A Peierls distortion of the Hubbard model on a chain with four-rings and six sites per cell at n = 1

Spin-½ electrons move on an infinite one-dimensional lattice with sites A, B, C, D, E and F in each cell. Each cell's bonds, with the far end's cell offset in brackets, are of three types:
  α: A–B, A–C, D–E, D–F
  β: A–D, D–A(1)
  γ: B–F, E–C(1)
Coordination numbers are 4 for A and D, and 2 for B, C, E and F.

  H = −Σ_bonds t T_ij + Σ_sites (U/2) q_i²,

with T_ij = Σ_σ (c†_iσ c_jσ + h.c.) and q_i = n_i − 1. Here t = 1 and U = 10. There is n = 1 electron per site, and e is the ground-state energy per site. A static distortion multiplies t by 1 + u on A–B and A–C, and by 1 − u on D–E and D–F, at an elastic cost Ku² per site, with |u| ≤ 1. For which K does the minimum of Φ = e(u) + Ku² provably lie at u ≠ 0, and where?

Bounds on e, Φ and |u| are rounded outwards (lower ones down, upper ones up), and the limits on K down. Gaps come from the printed numbers.

Lower bounds come from Anderson's argument. In a symmetry-averaged state equivalent terms have equal means, so one cell of H has the same mean as any cluster operator h with the same total coefficient for each type of term. That mean is at least the lowest level of h over all particle numbers. The equivalent sites are A ~ D and B ~ C ~ E ~ F. At u ≠ 0 only the symmetries that keep the distortion count, so some types split. The coefficients are optimized on the sites A0 B0 D0 F0, and then on A0 B0 D0 E0 F0 A1 C1, in 0.3 s a point. Sites are named by position, so B1 is site B of cell 1. Upper bounds are from matrix-product states of bond dimension up to 56. The gap between the two is given relative to the energy 0.319 that the undistorted trial state gains over uncorrelated sites, filled at random so as to minimize just the on-site terms. These have energy 0.

At u = 0, with sites numbered from 1 as listed, the coefficients on four sites round to
  h = −4(T_12 + T_34)/2 − 2 T_13 − 2 T_24 + 10(q_1² + q_3²)/2 + 20(q_2² + q_4²)/2.
With 0, 1, 2, … electrons the lowest levels are about 30.00, 17.30, 7.21, 1.49, −2.889, 1.49, 7.21, 17.30, 30.00. The proved minimum gives e ≥ −2.8892/6 ≥ −0.482.

At u = 0.5, the coefficients on four sites round to
  h = −3 T_12 − 2 T_13 − 2 T_24 − T_34 + 5 q_1² + 10 q_2² + 5 q_3² + 10 q_4².
The levels are about 30.00, 17.15, 7.05, 0.83, −3.223, 0.83, 7.05, 17.15, 30.00. The proved minimum gives e ≥ −3.2233/6 ≥ −0.538.

The table's other lower bounds, including all those on 7 sites, come from separate certificates that are not shown. Unless stated otherwise, what follows uses the better lower bound in each row.
u | lower bound, 4 sites | lower bound, 7 sites | upper bound | gap
0 | −0.482 | −0.343 | −0.319 | 7.5%
0.1 | −0.484 | −0.394 | – | –
0.2 | −0.491 | −0.409 | −0.326 | 26%
0.3 | −0.502 | −0.429 | −0.334 | 30%
0.4 | −0.517 | −0.453 | −0.346 | 34%
0.5 | −0.538 | −0.481 | −0.360 | 38%
0.6 | −0.563 | −0.513 | −0.378 | 42%
0.8 | −0.630 | −0.588 | −0.423 | 52%
1 | −0.717 | −0.678 | – | –

The lattice distorts if some trial state has Φ below the lower bound at u = 0:
  u = 0.2: −0.326 is too high
  u = 0.3: −0.334 is too high
  u = 0.4: (−0.343 + 0.346)/0.4² proves it for K < 0.018
  u = 0.5: (−0.343 + 0.360)/0.5² proves it for K < 0.068
  u = 0.6: (−0.343 + 0.378)/0.6² proves it for K < 0.097
  u = 0.8: (−0.343 + 0.423)/0.8² proves it for K < 0.125
So u ≠ 0 for every K < 0.125. The bound from four sites would prove nothing. If the trial energy at u = 0 were exact, the limit would be 0.175.

A symmetry reverses u, and e is concave in u since H is linear in it. So between grid points e lies above the chords of the lower bounds. At K = 0.1 the best trial state has Φ ≤ −0.423 + 0.1 × 0.8² ≤ −0.359.
range of u | slope of the chord | Φ is at least | verdict
0 to 0.1 | −0.51 | −0.393 | possible
0.1 to 0.2 | −0.15 | −0.405 | possible
0.2 to 0.3 | −0.2 | −0.420 | possible
0.3 to 0.4 | −0.24 | −0.437 | possible
0.4 to 0.5 | −0.28 | −0.456 | possible
0.5 to 0.6 | −0.32 | −0.477 | possible
0.6 to 0.8 | −0.375 | −0.524 | possible
0.8 to 1 | −0.45 | −0.578 | possible
Solving for the crossings, and rounding outwards, leaves 0.03 ≤ |u| ≤ 1.

At K = 0.069, u = 0.8 gives Φ ≤ −0.378, which leaves 0.06 ≤ |u| ≤ 1. At K = 0.2, u = 0 gives Φ ≤ −0.319, which leaves every u. At K = 0.6, u = 0 gives Φ ≤ −0.319, which leaves |u| ≤ 0.54.